Lower bounds from smaller clusters, for charges (+2, −1, −1, −1) of masses (10, 10, 1, 1)

Four point charges move in continuous three-dimensional space, with H = Σ pᵢ²/2mᵢ + Σᵢ<ⱼ qᵢqⱼ/rᵢⱼ and ħ = 1. Particles 1 to 4 have charges +2, −1, −1, −1 and masses 10, 10, 1, 1. E is the bottom of the spectrum, at zero total momentum, with identical particles symmetric in space. Labels such as 12 name groups of particles. Bound E by splitting H.

Bounds are rounded outwards (lower ones down, upper ones up). Gaps, and percentages of them, come from the printed numbers.

If H is split into pieces, E is at least the sum of their ground energies. An attraction −g/r with kinetic energy νk²/2, where the momentum k is conjugate to the separation, has the ground energy −g²/(2ν). An isolated pair has ν = 1/mᵢ + 1/mⱼ:
attracting pairs | g | ν | energy alone
12 | 2 | 0.2 | −10
13, 14 | 2 | 1.1 | −20/11

Drop the repulsions (23, 24, 34) and divide each particle's kinetic energy equally among its attractions. Rounded down, the pairs get ν₁₂ = 2/15; ν₁₃ = ν₁₄ = 31/30, so E ≥ −½[4/(2/15) + 2 × 4/(31/30)] ≥ −18.871. Better, particle 1 gives all to 12. Then ν₁₂ = 0.2; ν₁₃ = ν₁₄ = 1, and E ≥ −½[4/0.2 + 2 × 4/1] = −14.000.

At zero total momentum p₁ can be eliminated, and any combination Σcₙpₙ with cⱼ − cᵢ = 1 (and c₁ = 0) is conjugate to the separation of i and j. A semidefinite program picks
k₁₂ = p₂ + 0.42p₃ + 0.42p₄, ν₁₂ = 0.1993
k₁₃ = 0.015p₂ + p₃ + 0.03p₄, ν₁₃ = 1.062
k₁₄ = 0.015p₂ + 0.03p₃ + p₄, ν₁₄ = 1.062
To three decimals, Σνk² is 0.2p₂² + 1.098p₃² + 1.098p₄² + 0.2p₂·p₃ + 0.2p₂·p₄ + 0.198p₃·p₄, and twice the kinetic energy is 0.2p₂² + 1.1p₃² + 1.1p₄² + 0.2p₂·p₃ + 0.2p₂·p₄ + 0.2p₃·p₄. Unrounded, the latter minus the former is positive semidefinite. So E ≥ −½[4/0.1993 + 2 × 4/1.062] ≥ −13.802.

A triple can also keep part of a repulsion. Each takes a positive part of the kinetic form, which fixes its three ν (rounded here, with their shares of the isolated values; the rest of each is spent in triples that lack that pair). Its energy is at least inf (hφ)/φ for its Hamiltonian h and any φ > 0 (Barta). Here log φ is a polynomial of 255 terms in compactified distances, and Bernstein expansions verify the infimum. With optimized shares:
123 (and likewise 124): potential −1/r₁₂ − 1.04/r₁₃ + 1/r₂₃, with ν₁₂ = 0.09999 (50%), ν₁₃ = 0.16416 (15%), ν₂₃ = 0.14511 (13%). Its pair 12 alone would have −5.001, and the triple is above −5.0245.
134: potential −0.96/r₁₃ − 0.96/r₁₄ + 1/r₃₄, with ν₁₃ = 0.9210 (84%), ν₁₄ = 0.9210 (84%), ν₃₄ = 1.7086 (85%). Its pair 13 alone would have −0.5003, and the triple is above −0.5171.
So E ≥ −2 × 5.0245 − 0.5171 ≥ −10.567.

From above, 200 correlated Gaussians give E ≤ −10.509, in ball arithmetic. Relative to that energy:
pieces | E ≥ | gap | seconds
pairs, equal shares | −18.871 | 80% | –
pairs, tuned shares | −14.000 | 33% | –
pairs, mixed momenta | −13.802 | 31% | 0.02
triples | −10.567 | 0.55% | 35
Thus −10.567 ≤ E ≤ −10.509, from the row for triples. Triples close 98% of the gap that pairs leave.

The rest is uncertified. The triples' own trial energies add up to −10.523, so up to about 76% of their gap comes from bounding them, and the rest from the splitting. With the repulsions dropped, the best triples would give about −13.8. In the Gaussian state the repulsion is 1.31 (23, 24) and 0.298 (34), or 49% of the pairs' gap of 3.293. Each triple's mean in that state exceeds its bound. The last column is the loss, relative to |E|, of the best splitting without that triple and its copies.
triple | mean | excess, over all copies | loss without it
123 (×2) | −4.9998 | 0.0494 | 21%
134 | −0.5097 | 0.0074 | 4.3%

The relaxations' optimal ⟨1/r⟩, beside the Gaussian state's:
pairs | coupling | pairs' optimum | triples' optimum | Gaussians
12 | −2 | 10.0 | 10 | 9.99
13, 14 | −2 | 1.88 | 0.69 | 0.661
23, 24 | +1 | dropped | 0.67 | 0.653
34 | +1 | dropped | 0.29 | 0.298